Bottom of the lowest band, from local energies, in an oblique lattice with plane group p2

A particle in the infinite continuum has H = −∇² + V, where

V = C₁ + 1.5 C₂
C₁ = cos y
C₂ = cos(x − y)

The coordinates are the phases bᵢ·r of the cell's reciprocal basis, so ∇² = ∂x² + 0.5∂x∂y + 1.25∂y², with energies in units of ħ²b₁²/2m. Reciprocal vectors G = (h, j) have integer entries, and |G|² = h² + 0.5hj + 1.25j². Bound the least energy E₀, which is measured from V's mean.

Bounds are rounded outwards (lower ones down, upper ones up). Percentages come from the printed numbers.

Term by term, V ≥ v = −(1×1 + 1.5×1) = −2.5. To improve on E₀ ≥ −2.5, write H = (∇ + ∇S)†·(∇ + ∇S) + ε, with S real and periodic. Here ε = V + ∇²S − |∇S|² is the local energy of exp(−S). The first term is nonnegative and annihilates exp(−S), so min ε ≤ E₀ ≤ max ε (Barta).

Build S from C₁ and C₂. Each symmetrized wave C below has −∇²C = tC, so its coefficient in ∇Cᵢ·∇Cⱼ is that in CᵢCⱼ times (tᵢ + tⱼ − t)/2.

wave | t | size at most
C₁ | 1.25 | 1
C₂ | 1.75 | 1
C₃ = cos x | 1 | 1
C₄ = cos(x − 2y) | 5 | 1
C₅ = cos 2y | 5 | 1
C₆ = cos(2x − 2y) | 7 | 1

C₁² = 1/2 + (1/2) C₅, so |∇C₁|² = 5/8 − (5/8) C₅
C₁C₂ = (1/2) C₃ + (1/2) C₄, so ∇C₁·∇C₂ = (1/2) C₃ − (1/2) C₄
C₂² = 1/2 + (1/2) C₆, so |∇C₂|² = 7/8 − (7/8) C₆

For S = s₁C₁ + s₂C₂, ε has mean −0.625 s₁² − 0.875 s₂², and its terms include C₁ times 1 − 1.25 s₁ and C₂ times 1.5 − 1.75 s₂.

The coefficients 0.8 and 6/7 would make ∇²S cancel V. Tuned for a term-by-term estimate, S = 0.18 C₁ + 0.4 C₂ gives
ε = −0.16025 + 0.775 C₁ + 0.8 C₂ − 0.072 C₃ + 0.072 C₄ + 0.02025 C₅ + 0.14 C₆.
The waves add up to at most 1.8793 in size, so E₀ ≥ −2.040.

Tuned for the true minimum, S = 0.38 C₁ + 0.45 C₂ gives
ε = −0.2674375 + 0.525 C₁ + 0.7125 C₂ − 0.171 C₃ + 0.171 C₄ + 0.09025 C₅ + 0.1771875 C₆.
At (0, π), ε ≈ −1.238, and subdivision proves −1.315 ≤ ε ≤ 1.24 everywhere.

Since min ε is concave in S, it can be maximized numerically, and then proved by subdivision. The listed waves join S in order of their terms' sizes in the last ε above. The shortfall is measured from the upper end of −0.89959 ≤ E₀ ≤ −0.89958, which Ritz's method and a Schur complement give in 469 fully symmetric functions (the ground state is positive, so it has that symmetry).

waves in S | rounded coefficients of C₁, C₂ | E₀ ≥ | relative shortfall | time
C₁ and C₂ | 0.38, 0.45 | −1.315 | 46% | 42 ms
+ C₃, C₆ | 0.41, 0.52 | −1.087 | 21% | 53 ms
+ C₄, C₅ | 0.56, 0.56 | −1.007 | 12% | 55 ms
+ 6 more from the previous row's ε | 0.64, 0.64 | −0.948 | 5.4% | 93 ms
+ 12 more from the previous row's ε | 0.67, 0.68 | −0.918 | 2.0% | 0.3 s
+ 24 more from the previous row's ε | 0.71, 0.71 | −0.9024 | 0.31% | 1.5 s

Second-order perturbation theory gives −1²×(1/2)/1.25 − 1.5²×(1/2)/1.75 ≈ −1.043, which is provably too low, by about 16% of |E₀|.

Scale V by λ, and compare the first row's bound and relative shortfall with those of the Schur complement on the 4 functions of least t, which lowers λV among the rest to a floor proved afresh for each λ. Barta's bounds use the unrounded coefficients.

λ | E₀ at most | floor of λV | rounded coefficients in S | Barta | Schur
0.25 | −0.064947 | −0.625 | 0.15, 0.17 | −0.1666 (157%) | −0.065022 (0.12%)
1 | −0.89958 | −2.5 | 0.38, 0.45 | −1.315 (46%) | −0.957 (6.4%)
4 | −6.55 | −10 | 0.84, 0.99 | −7.32 (12%) | −8.83 (35%)
16 | −32.9 | −40 | 1.7, 2.1 | −34.4 (4.6%) | −45.2 (37%)

Barta's bound is the higher only at λ = 4 and 16.